A two-dimensional electron and a repulsive charge in a magnetic field, with a flux line: moment bounds

In effective atomic units H = ½(p + A)² + 1/r in the continuum plane, with A_φ = r + 0.25/r and no spin. Enclose E, the lowest level that goes as e^(imφ) with m = −2 and vanishes at the origin.

Bounds are rounded outwards (lower ones down, upper ones up). Gaps and percentages come from the printed numbers.

The radial potential is (49/32)/r² + 1/r − 1.75 + ½r². Without the charge, the lowest radial function is g = r^(7/4) exp(−½r²), at 1. Write E = 1 − b. Then b < 0, and g as a trial gives b ≥ −0.705 > −1.

The true radial function ψ is positive, so μⱼ = ∫rʲgψ dr are moments of a positive measure. Testing the equation against rʲg gives (b + j)μⱼ₊₁ = −μⱼ + ½j(j + 7/2)μⱼ₋₁. From μ₀ = 1,
  μ₁ = −1/b
  μ₂ = (−μ₁ + (9/4)μ₀)/(b + 1) = (4 + 9b)/[4b(1 + b)]
  μ₃ = (−μ₂ + (11/2)μ₁)/(b + 2) = (−26 − 31b)/[4b(1 + b)(2 + b)]
  μ₄ = (−μ₃ + (39/4)μ₂)/(b + 3) = (416 + 982b + 351b²)/[16b(1 + b)(2 + b)(3 + b)]
  μ₅ = (−μ₄ + 15μ₃)/(b + 4) = (−5096 − 8122b − 2211b²)/[16b(1 + b)(2 + b)(3 + b)(4 + b)]
  μ₆ = (−μ₅ + (85/4)μ₄)/(b + 5) = (161824 + 401728b + 211654b² + 29835b³)/[64b(1 + b)(2 + b)(3 + b)(4 + b)(5 + b)]

So every Hankel determinant of the moments is positive. Each is cleared of positive factors here, and solved within the interval left so far.
  μ₀μ₂ − μ₁²: −4 + 9b² > 0, so b ≤ −0.66666.
  μ₁μ₃ − μ₂²: 72 + 68b − 110b² − 81b³ > 0, so b ≥ −0.68348.
  3×3, from μ₀ to μ₄: −448 + 416b + 4032b² + 2040b³ − 5352b⁴ − 5314b⁵ − 1215b⁶ > 0, so b ≤ −0.67816.
  3×3, from μ₁ to μ₅: 181376 + 695424b + 732256b² − 506064b³ − 1703640b⁴ − 1370020b⁵ − 452744b⁶ − 53217b⁷ > 0, so b ≥ −0.67858.
  4×4, from μ₀ to μ₆: 78860288 + 477564928b + 780903424b² − 638774272b³ − 3310241280b⁴ − 3123167488b⁵ + 893526848b⁶ + 4044810560b⁷ + 3588681312b⁸ + 1638884496b⁹ + 421328148b¹⁰ + 57706956b¹¹ + 3269565b¹² > 0, so b ≤ −0.67842.

To illustrate, take b a little off the final result. At b = −0.69, μ₁ to μ₃ are 1.44928, 2.58298 and 4.11300, and the matrix from μ₁ has pivots 1.45 and −0.49. At b = −0.67, μ₁ to μ₄ are 1.49254, 2.29534, 4.44633 and 7.69668, and the matrix from μ₀ has pivots 1.00, 0.0677 and −13. So both are excluded.

Exact root isolation continues this, with abs(b) taken at the last upper bound:
last moment | degree in b | b ≥ | b ≤ | gap/abs(b) | seconds
μ₂ | 2 | −0.705 | −0.666 | 0.057 | <0.001
μ₃ | 3 | −0.684 | −0.666 | 0.027 | 0.001
μ₄ | 6 | −0.6835 | −0.6781 | 0.0080 | 0.002
μ₅ | 7 | −0.67858 | −0.67816 | 6.2e-4 | 0.003
μ₆ | 12 | −0.67858 | −0.67842 | 2.4e-4 | 0.006
μ₇ | 14 | −0.678440 | −0.678423 | 2.5e-5 | 0.007
μ₈ | 20 | −0.6784391 | −0.6784330 | 9.0e-6 | 0.01
μ₉ | 22 | −0.67843383 | −0.67843305 | 1.1e-6 | 0.02
μ₁₀ | 30 | −0.67843383 | −0.67843354 | 4.3e-7 | 0.04
So 1.67843354 ≤ E ≤ 1.67843383. First-order theory gives b ≈ −Γ(9/4)/Γ(11/4) ≈ −0.7044, which overstates the repulsion by 3.8%.